Bounds on the spin states of ions of spin 1/2 and 1 joined by two ligands at 95°

The cluster has seven orbitals and 11 electrons, with model parameters in eV:
- ion A: orbital d₁ at ε = −4; U = 8
- ligands L and M: orbitals x and y at ε = −6; U = 4, J = 1.2
- ion B: orbitals d₁ and d₂ at ε = −10; U = 8, J = 1
Each atom has Σ εᵢnᵢ + U Σ nᵢ↑nᵢ↓, plus Kanamori's (U − 5J/2)nᵢnⱼ − 2J Sᵢ·Sⱼ + J(c†ᵢ↑c†ᵢ↓cⱼ↓cⱼ↑ + h.c.) for each pair of its orbitals. The hopping −t Σσ (c†ᵢσ cⱼσ + h.c.) has t = 0.88 for A(d₁)–L(x) and A(d₁)–M(x); t = −0.88 for B(d₁)–L(x) and B(d₁)–M(x); t = 0.81 for A(d₁)–L(y), B(d₁)–L(y), A(d₁)–M(y) and B(d₁)–M(y).

E(S) is this finite model's lowest energy with total spin S, measured from −43 eV, the rounded minimum without hopping. Which spin is lowest, and how much of the Hilbert space does a proof need?

Bounds are rounded outwards (lower ones down, upper ones up, after a tiny safety margin that can shift even round values). Differences and percentages come from the printed numbers.

Write n(s) for an atom with n electrons and spin s. The atomic multiplets used below are
- A: 0(0) at 0; 1(1/2) at −4; 2(0) at 0
- L and M: 2(1) at −11.6; 2(0) at −9.2 and −6.8; 3(1/2) at −12; 4(0) at −12
- B: 1(1/2) at −10; 2(1) at −15; 2(0) at −13; 3(1/2) at −11

Sort the states of spin S into classes by the multiplet on each atom, merging classes that differ by a symmetry of the bond pattern. If a state's parts have lengths xₖ, then ⟨H⟩ ≥ Σ fₖxₖ² − 2Σ τₖₗxₖxₗ, where fₖ is class k's atomic energy and τₖₗ, for l < k, is the norm of the hopping between two classes. So this comparison matrix's lowest eigenvalue bounds E(S) from below. H also conserves the parity of the electron count in each of {A(d₁), L(x), L(y), M(x), M(y), B(d₁)} and B(d₂), so each parity sector can have its own matrix, and E(S) is at least the least of their bounds. Numerically a lowest state lies in (even, odd) for S = 1/2 and 3/2. There the matrix has 11 classes for S = 1/2 and five classes for S = 3/2.

class | A L M B | f | τ to earlier rows, S = 1/2 | τ to earlier rows, S = 3/2 | x² at the bound, S = 3/2 | true weight
1 | 1(1/2) 4(0) 4(0) 2(1) | 0 | – | – | 0.754 | 0.779
2 | 1(1/2) 4(0) 4(0) 2(0) | 2 | – | no such state | – | –
3 | 1(1/2) 4(0) 3(1/2) 3(1/2) | 4 | 1.69 to 1, 1.69 to 2 | 1.69 to 1 | 0.112 | 0.104
4 | 2(0) 4(0) 3(1/2) 2(1) | 4 | 1.69 to 1 | 1.69 to 1 | 0.112 | 0.104
5 | 2(0) 4(0) 3(1/2) 2(0) | 6 | 1.69 to 2 | no such state | – | –
6 | 0(0) 4(0) 4(0) 3(1/2) | 8 | 2.39 to 3 | no such state | – | –
7 | 2(0) 3(1/2) 3(1/2) 3(1/2) | 8 | 1.69 to 3, 1.46 to 4, 1.46 to 5 | 1.69 to 3, 1.69 to 4 | 0.015 | 0.007
8 | 2(0) 4(0) 2(1) 3(1/2) | 8.4 | 1.20 to 3, 0.598 to 4, 1.04 to 5 | 1.20 to 3, 1.20 to 4 | 0.007 | 0.006
9 | 2(0) 4(0) 4(0) 1(1/2) | 9 | 2.07 to 4, 1.20 to 5 | no such state | – | –
10 | 2(0) 4(0) 2(0) 3(1/2) | 10.8 | 1.20 to 3, 1.04 to 4, 0.598 to 5 | no such state | – | –
11 | 2(0) 4(0) 2(0) 3(1/2) | 13.2 | 1.20 to 3, 1.04 to 4, 0.598 to 5 | no such state | – | –

With their entries unrounded, the matrices' lowest eigenvalues are at least −1.6879 and −1.3027. Next, keep all states below a cut in f. Alone they give an upper bound. Keeping their coupling to the rest, whose own block is replaced by floors from its comparison matrix, gives a lower bound. For S = 3/2 the cuts keep 1, 1, 13, 25 and 31 of 35 states. The last row is a verified diagonalization, and the others took 0.3 s in all.

method | E(1/2) | E(3/2)
classes by charge alone | ≥ −2.1245 | ≥ −1.3470
classes by multiplet | ≥ −1.9930 | ≥ −1.3470
classes by multiplet and parity | ≥ −1.6879 | ≥ −1.3027
cut at 1 eV | [−1.688, 0.001] | [−1.303, 0.001]
cut at 3 eV | [−1.688, 0.001] | [−1.303, 0.001]
cut at 6 eV | [−1.244, −1.118] | [−1.236, −1.118]
cut at 10 eV | [−1.2282, −1.1925] | [−1.2353, −1.2352]
cut at 16 eV | [−1.2282, −1.2281] | [−1.2353, −1.2352]
all states | [−1.22811, −1.22810] | [−1.23527, −1.23526]

For S = 3/2 the multiplet bound in the sector shown misses the last row's upper end by 0.06744 eV, or 5.5% of |E(3/2)|, which measures the gain from hopping. Making the true state's couplings between classes all negative changes nothing, so the slack comes from its parts not attaining the norms and floors. The ground state is a quartet, and the doublet is 7.15 to 7.17 meV higher. Given its upper bound, the rows down to the cut at 10 eV already exclude the other spin shown. Comparing the bounds by multiplet and parity with each other would wrongly favour S = 1/2.

With every hopping scaled, the bound by multiplet and parity and a numerical eigenvector give these brackets.

factor | E(1/2) | E(3/2) | width/|E(3/2)|
0.25 | [−0.0910, −0.0883] | [−0.08889, −0.08840] | 0.55%
0.5 | [−0.382, −0.341] | [−0.3493, −0.3425] | 2.0%
1.5 | [−3.750, −2.434] | [−2.650, −2.452] | 8.1%
2 | [−6.207, −3.937] | [−4.214, −3.844] | 9.6%